Building the Kantorovich potential of five electrons on 9 sites of a square lattice

A finite lattice model has five electrons, at most one per site. The sites are A (1,0), B (2,0), C (2,1), D (2,2), E (3,2), F (0,3), G (1,3), H (2,3), J (2,4):

    A B
      C
      D E
  F G H
      J

The Coulomb pair energy 120/r is rounded to w = 120, 85, 60, 54, 42, 40, 38, 33, 30, 29 at squared distances r² = 1, 2, 4, 5, 8, 9, 10, 13, 16, 17. The mean occupations are ρ = A 0.2, B 0.25, C 0.85, D 0.95, E 0.65, F 0.3, G 0.7, H 0.85, J 0.25. A plan is a mixture of configurations (lists of occupied sites) with these means, and V is the least mean repulsion of any plan. No quantum state with these occupations has less.

The pair energies are
    B   C   D   E  F   G   H   J
A 120  85  54  42 38  40  38  29
B     120  60  54 33  38  40  30
C         120  85 42  54  60  40
D             120 54  85 120  60
E                 38  54  85  54
F                    120  60  54
G                        120  85
H                            120

Given any potential u on the sites, call a configuration's repulsion minus its sum of u its net energy. If c is the lowest of the 126 net energies, averaging gives V ≥ c + Σ u_i ρ_i. Start from the potential of ρ less the one unit of charge nearest the site (its own first), rounded: u = A 183, B 206, C 310, D 393, E 301, F 192, G 303, H 352, J 227. The lowest is BDEGJ, with c = 640 − 206 − 393 − 301 − 303 − 227 = −790, so V ≥ −790 + 1546.25 = 756.25.

If every lowest configuration has at most k electrons in a set S, but ρ(S) > k, raising u on S by δ gains δ(ρ(S) − k), until a fuller configuration ties. Each step scans many sets for an S with a large gain. It lists the configurations that are lowest, then one that ties with them soonest and its present net energy. A site written twice counts double, and is raised by 2δ.
1. S = CDFHJ has ρ = 3.2 but gets 2 from BDEGJ. BDEFH has 3 there, at 664 − 206 − 393 − 301 − 192 − 352 = −780, so δ = 10. Now u = (183, 206, 320, 403, 301, 202, 303, 362, 237), c = −810, V ≥ 768.25.
2. S = BCDGH has ρ = 3.6 but gets 3 from BDEFH, BDEGJ. BDEGH has 4 there, at 776 − 206 − 403 − 301 − 303 − 362 = −799, so δ = 11. Now u = (183, 217, 331, 414, 301, 202, 314, 373, 237), c = −843, V ≥ 774.85.
3. S = CHJ has ρ = 1.95 but gets 1 from BDEFH, BDEGH, BDEGJ. CDEGJ has 2 there, at 757 − 331 − 414 − 301 − 314 − 237 = −840, so δ = 3. Now u = (183, 217, 334, 414, 301, 202, 314, 376, 240), c = −846, V ≥ 777.7.
4. S = BCHJ has ρ = 2.2 but gets 2 from BDEFH, BDEGH, BDEGJ, CDEGJ. BCDGH has 3 there, at 817 − 217 − 334 − 414 − 314 − 376 = −838, so δ = 8. Now u = (183, 225, 342, 414, 301, 202, 314, 384, 248), c = −862, V ≥ 779.3.
5. S = CDEH has ρ = 3.3 but gets at most 3 from BCDGH, BDEFH, BDEGH, BDEGJ, CDEGJ. CDEFH has 4 there, at 784 − 342 − 414 − 301 − 202 − 384 = −859, so δ = 3. Now u = (183, 225, 345, 417, 304, 202, 314, 387, 248), c = −871, V ≥ 780.2.
6. S = AHJ has ρ = 1.3 but gets 1 from BCDGH, BDEFH, BDEGH, CDEFH, CDEGJ. ACDGH has 2 there, at 776 − 183 − 345 − 417 − 314 − 387 = −870, so δ = 1. Now u = (184, 225, 345, 417, 304, 202, 314, 388, 249), c = −872, V ≥ 780.5.
7. S = HJ has ρ = 1.1 but gets 1 from ACDGH, ACEGH, BCDGH, BDEFH, BDEGH, CDEFH, CDEGJ. CDFHJ has 2 there, at 730 − 345 − 417 − 202 − 388 − 249 = −871, so δ = 1. Now u = (184, 225, 345, 417, 304, 202, 314, 389, 250), c = −873, V ≥ 780.6.
8. S = CDEGHHJ has ρ = 5.1 but gets at most 5 from ACDGH, ACEGH, BCDGH, BDEFH, BDEGH, CDEFH, CDEGJ, CDFHJ. CDEGH has 6 there, at 903 − 345 − 417 − 304 − 314 − 389 = −866, so δ = 7. Now u = (184, 225, 352, 424, 311, 202, 321, 403, 257), c = −908, V ≥ 781.3.

The lowest configurations can now be mixed into ρ, and such a plan attains the bound:
probability | configuration | repulsion | sum of u
0.2 | CDEFH | 120 + 85 + 42 + 60 + 120 + 54 + 120 + 38 + 85 + 60 = 784 | 1692
0.15 | ACDGH | 85 + 54 + 40 + 38 + 120 + 54 + 60 + 85 + 120 + 120 = 776 | 1684
0.15 | BDEGH | 60 + 54 + 38 + 40 + 120 + 85 + 120 + 54 + 85 + 120 = 776 | 1684
0.15 | CDEGJ | 120 + 85 + 54 + 40 + 120 + 85 + 60 + 54 + 54 + 85 = 757 | 1665
0.1 | BCDGH | 120 + 60 + 38 + 40 + 120 + 54 + 60 + 85 + 120 + 120 = 817 | 1725
0.1 | CDEGH | 120 + 85 + 54 + 60 + 120 + 85 + 120 + 54 + 85 + 120 = 903 | 1811
0.1 | CDFHJ | 120 + 42 + 60 + 40 + 54 + 120 + 60 + 60 + 54 + 120 = 730 | 1638
0.05 | ACEGH | 85 + 42 + 40 + 38 + 85 + 54 + 60 + 54 + 85 + 120 = 663 | 1571
Hence V = 0.2·784 + 0.15·776 + 0.15·776 + 0.15·757 + 0.1·817 + 0.1·903 + 0.1·730 + 0.05·663 = 781.3, which is 78.45 below the mean field, Σ_{i<j} w_ij ρ_i ρ_j ≈ 859.75. Relative to that 78.45, the gap was 32% initially, 8.2% after step 2, 2.5% after step 4, 1.0% after step 6 and 0.89% after step 7.